Zero-point energy of ²⁰⁸Pb⁷⁹Br from local energies

The ²Π state of ²⁰⁸Pb⁷⁹Br, not rotating and with electron spin ignored, is modelled in cm⁻¹ on the whole line by

H = −0.498 d²/dx² + V, V = 22630y² + 500y³ + 2000y⁴, y = 1 − e⁻ˣ < 1.

Here x = 1.3(r − 2.619) for a bond length r in Å, and the reduced mass 57.21 u gives the kinetic coefficient K = 0.498. V was fitted to CCSD(T)/def2-TZVPP energies from 2.41 to 2.96 Å (rms error 1 cm⁻¹ about its unrounded minimum) and made to keep a single well outside that range; the rounded numbers define H.

Enclose the lowest eigenvalue E₀, and test the spectroscopic formulas for ²⁰⁸Pb⁷⁹Br against it. All claims are about this model, not about experiment.

Bounds, including any figure marked "at least", are rounded outwards (lower ones down, upper ones up). Slacks and percentages come from the printed numbers.

Expanding, V = 22630(x² − 0.9779x³ + 0.6386x⁴ + …). Perturbation theory then gives levels Y₀₀ + ωₑ(v + ½) − ωₑxₑ(v + ½)², with ωₑ = 2√(0.498·22630) = 212.3180633, ωₑxₑ = 0.4159326 and Dunham's constant Y₀₀ = 0.0150761.

A Morse curve D(y − η)² has levels (2v + 1)√(KD)(1 − η) − K(v + ½)². With D = 22609.3 and η = −3×10⁻⁵, V minus that curve is about −2.035×10⁻⁵ − 1.357y + 20.7y² + 500y³ + 2000y⁴, which is at least −0.015 (lowest at y = 0.019). So

E₀ ≥ √(0.498·22609.3)·1.00003 − 0.498/4 − 0.015 ≥ 105.974.

For A = d/dx + W(y), H = K A†A + U with U = V − KW² + K(1 − y)dW/dy, so E₀ ≥ min U. A linear W repeats the Morse comparison. A term wy² in W would cancel the 500y³ at w ≈ 2.35, and keeps U bounded below for |w| < √(2000/0.498) = 63.4. Take

W = −0.48896 + 213.21y + 2.35y²,
U ≈ 106.0595 − 0.003823y − 9.531y² + 0.9607y³ + 1997y⁴.

U has minima 106.0482 at y = −0.049 and 106.0481 at y = 0.049, so E₀ ≥ 106.048. That removes 77% of the Morse bound's slack. It is still 0.022 under the best upper bound below, 106.07005597. In an uncertified grid solution the discarded K⟨A†A⟩ accounts for 1.2×10⁻⁵ cm⁻¹, and the rest is the mean of U above the bound.

From above, take φ = exp(−212.82x − 213.3e⁻ˣ). Integrating by parts, 426.6⟨yⁿ⁺¹⟩ = (0.96 − n)⟨yⁿ⟩ + n⟨yⁿ⁻¹⟩, so ⟨y⟩ = 0.002250, ⟨y²⟩ = 0.00234390526, ⟨y³⟩ = 4.8360×10⁻⁶ and ⟨y⁴⟩ = 1.64600×10⁻⁵. The kinetic energy is 0.498·212.82/2, and

E₀ ≤ ⟨H⟩ ≈ 52.9921800 + 53.0425761 + 0.0024180 + 0.0329201, at most 106.070095.

The local energy Hφ/φ ≈ 106.1087 − 4.249y − 27.45y² + 500y³ + 2000y⁴ has variance σ² = 0.021058. Also V ≥ 22600y² − 0.1, which puts E₁ above 317. Temple's inequality, E₀ ≥ ⟨H⟩ − σ²/(E₁ − ⟨H⟩), then lowers ⟨H⟩ by 0.021058/(317 − 106.070095) ≈ 0.0000998, to E₀ ≥ 106.069994.

Now multiply φ by a polynomial F(y). Any positive ψ gives Barta's bound E₀ ≥ min Hψ/ψ, which is the factorization with W = −ψ′/ψ; a linear program chooses F for it. Temple's bound uses the F of lowest energy (Ritz's). Each slack is the distance below 106.07005597, relative to the anharmonic shift |E₀ − ωₑ/2| = 0.0890.

degree ≤ | Barta | slack | Temple | slack | Ritz (upper) | time
0 | 105.048 | 1150% | 106.069994 | 0.070% | 106.070095 | 200 ms
2 | 105.987 | 93% | 106.069995 | 0.069% | 106.070087 | 400 ms
4 | 106.042 | 32% | 106.07005578 | 0.00021% | 106.07005602 | 500 ms
6 | 106.06938 | 0.76% | 106.07005596 | 1.1×10⁻⁵% | 106.07005597 | 2.0 s
8 | 106.0700476 | 0.0094% | 106.07005596 | 1.1×10⁻⁵% | 106.07005597 | 2.7 s

Barta's certificate for degree ≤ 6 is F = 1 + 0.0091774y + 0.0396y² − 0.74429y³ − 2.933y⁴ − 2.07y⁵ + 5.01y⁶. Its local energy dips to 106.069396 at y = −0.093, 106.069384 at y = −0.007, 106.069380 at y = 0.075, 287 at y = 0.852 and 2425 at y = 0.953, while φ has an rms width of 0.048 in y. Sturm's theorem shows that neither F nor (H − 106.06938)(Fφ)/φ has a root with y ≤ 1.

Barta's bound passes Temple's for φ alone at degree 8. For ²⁰⁸Pb⁷⁹Br the best enclosure is 106.07005596 ≤ E₀ ≤ 106.07005597 cm⁻¹. Hence ωₑ/2 = 106.1590 is too high by at least 0.088, ωₑ/2 − ωₑxₑ/4 = 106.0550 is too low by at least 0.015 and ωₑ/2 − ωₑxₑ/4 + Y₀₀ = 106.0701246 is too high by at least 6.8×10⁻⁵.

Gaps and ratios use the printed bounds unless stated. Intermediate decimals and uncertified values are each rounded from full precision. The final lower bound is the table's at degree 6, and the worked certificates are lower rungs.